The low levels of NeH₆¹⁵⁺ as a centred hexagon

Nucleus 1 (charge 10) is at (0,0,0); nuclei 2–7 (charge 1) are at height z = 0, 2 from the z axis, at azimuths 0°, 60°, …, 300°. They are held fixed. An electron in ℝ³, at distances r₁, …, r₇ from them, has H = −½Δ − 10/r₁ − 1/r₂ − … − 1/r₇ in atomic units. Which levels lie below −7.22, and in what order?

Bounds are rounded outwards (lower ones down, upper ones up). Gaps come from the printed bounds.

The point group D₆h makes the sites within {2–7} equivalent. Its 12 symmetry sectors are named here by a function that belongs to each, about the centroid, (s) being the invariant one and φ the azimuth; (x,y), (xy), (xz) and (xyz) are 2-fold. The second level of (s) is called 2(s). One s orbital on each of the 7 sites spans 2×(s), (x,y), (xy) and (cos 3φ), and the 21 p orbitals span (s), 3×(x,y), 2×(z), 2×(xy), (xz), (xyz), (cos 3φ), (sin 3φ), (z cos 3φ) and (sin 6φ).

Charge 10 alone has shells at −50, −25/2 and −50/9, and the others add −3.00 at its site. First-order perturbation theory within each shell is uncertified, and its states, described in brackets, needn't resemble the true ones. Matched to each sector's levels by rank, it puts 1(s) (1s) near −53.00, 1(x,y) (2p) near −15.52, 2(s) (2s) near −15.50, 1(z) (2p) near −15.46, 3(s) (mostly 3s) near −8.722, 1(xy) (3d) near −8.687, 2(x,y) (3p) near −8.664, 1(xz) (3d) near −8.455, 2(z) (3p) near −8.286 and 4(s) (mostly 3d) near −8.270.

By Birman–Schwinger, the levels below −(3.8)²/2 are as many as the eigenvalues above 3.8 of Σ ZᵢPᵢₙ/n, where Zᵢ is site i's charge and Pᵢₙ projects on its shell n of Sturmians (hydrogen orbitals with exponent 3.8) in the inner product of −½Δ + 7.22. Past shell N, replacing 1/n by 0 can only lower that count, and by 1/(N+1) only raise it. The larger count is finite once 16/(N+1) < 3.8, from N = 4 on. Interval arithmetic gives these numbers of levels in each sector, and of states in all:
N | (s) | (x,y) | (z) | (xy) | (xz) | others | states | time
2 | ≥2 | ≥1 | ≥1 | ≥0 | ≥0 | ≥0 | ≥5 | 30 ms
3 | ≥2 | ≥1 | ≥1 | ≥0 | ≥0 | ≥0 | ≥5 | 30 ms
4 | 2–5 | 1–3 | 1–2 | 0–2 | 0–1 | 0–2 | 5–21 | 90 ms
6 | 3–4 | 2 | 2 | 1 | 0–1 | 0 | 11–14 | 0.1 s
8 | 4 | 2 | 2 | 1 | 1 | 0 | 14 | 0.2 s
So exactly 14 states, not counting spin, lie below −7.22.

Moving the exponent from 3.8 until a count changes encloses each level E.
level | N=4 (0.2 s) | N=8 (0.4 s) | N=16 (10 s) | functions | last gap/(−E)
1(s) | [−62.8, −49.9] | [−56.9, −50.0] | [−54.0, −51.7] | 552 | 4%
2(s) | [−19.3, −12.8] | [−16.7, −14.9] | [−15.90, −15.14] | 552 | 5%
3(s) | [−10.7, −6.9] | [−9.20, −8.39] | [−8.90, −8.67] | 552 | 3%
4(s) | [−10.3, −5.8] | [−8.57, −7.84] | [−8.36, −8.20] | 552 | 2%
1(x,y) | [−19.3, −12.6] | [−16.4, −14.0] | [−15.62, −15.32] | 954 | 2%
2(x,y) | [−10.6, −6.9] | [−9.17, −8.04] | [−8.78, −8.59] | 954 | 2%
1(z) | [−19.3, −12.5] | [−16.3, −14.0] | [−15.55, −15.25] | 465 | 2%
2(z) | [−10.4, −6.4] | [−8.84, −7.64] | [−8.40, −8.16] | 465 | 3%
1(xy) | [−10.5, −6.6] | [−8.86, −8.18] | [−8.714, −8.683] | 948 | 0.4%
1(xz) | [−10.4, −6.2] | [−8.64, −7.94] | [−8.472, −8.436] | 794 | 0.4%
Of 37 pairs of levels in different sectors, these columns order 20, 20 and 30. N = 16 proves 1(s) < (2(s), 1(x,y), 1(z), not fully ordered) < (3(s), 2(x,y), 1(xy), not fully ordered) < 1(xz) < (2(z), 4(s), overlapping).

The counts are also what Lehmann's method needs. If (H−λ)(H+7.22) is negative on the span of m independent trial functions of a sector, the top m of its counted levels lie above λ. With Ritz's upper bounds, even-tempered s, p, d and f Gaussians of that symmetry give
1(s) in [−53.0016, −52.9999], 2(s) in [−15.5028, −15.5009], 3(s) in [−8.773, −8.759] and 4(s) in [−8.2996, −8.2895] (118 functions, 27 s);
1(x,y) in [−15.52367, −15.52271] and 2(x,y) in [−8.7152, −8.7111] (126 functions, 97 s);
1(z) in [−15.4564, −15.4553] and 2(z) in [−8.325, −8.309] (51 functions, 15 s);
1(xy) in [−8.7108, −8.7059] (116 functions, 89 s).
Taking the better of each pair of bounds, 1(s) < 1(x,y) < 2(s) < 1(z) < 3(s) < 2(x,y) < 1(xy) < 1(xz) < 2(z) < 4(s).

The first excitation, to 1(x,y), costs between 37.4 and 37.5. The first-order estimate wrongly puts 1(xy) below 2(x,y).

With all lengths times 0.5, N = 16 gives 1(s) in [−56.34, −55.49], 1(x,y) in [−18.682, −18.638], 2(s) in [−18.67, −18.32], 1(z) in [−18.174, −18.123], 3(s) in [−11.30, −11.16], 2(x,y) in [−11.069, −11.010], 1(xy) in [−11.6901, −11.6851], 1(xz) in [−10.6706, −10.6668], 2(z) in [−10.020, −9.961] and 4(s) in [−10.10, −9.93]. So on the way 3(s) crosses 1(xy) and 2(x,y) crosses 1(xy).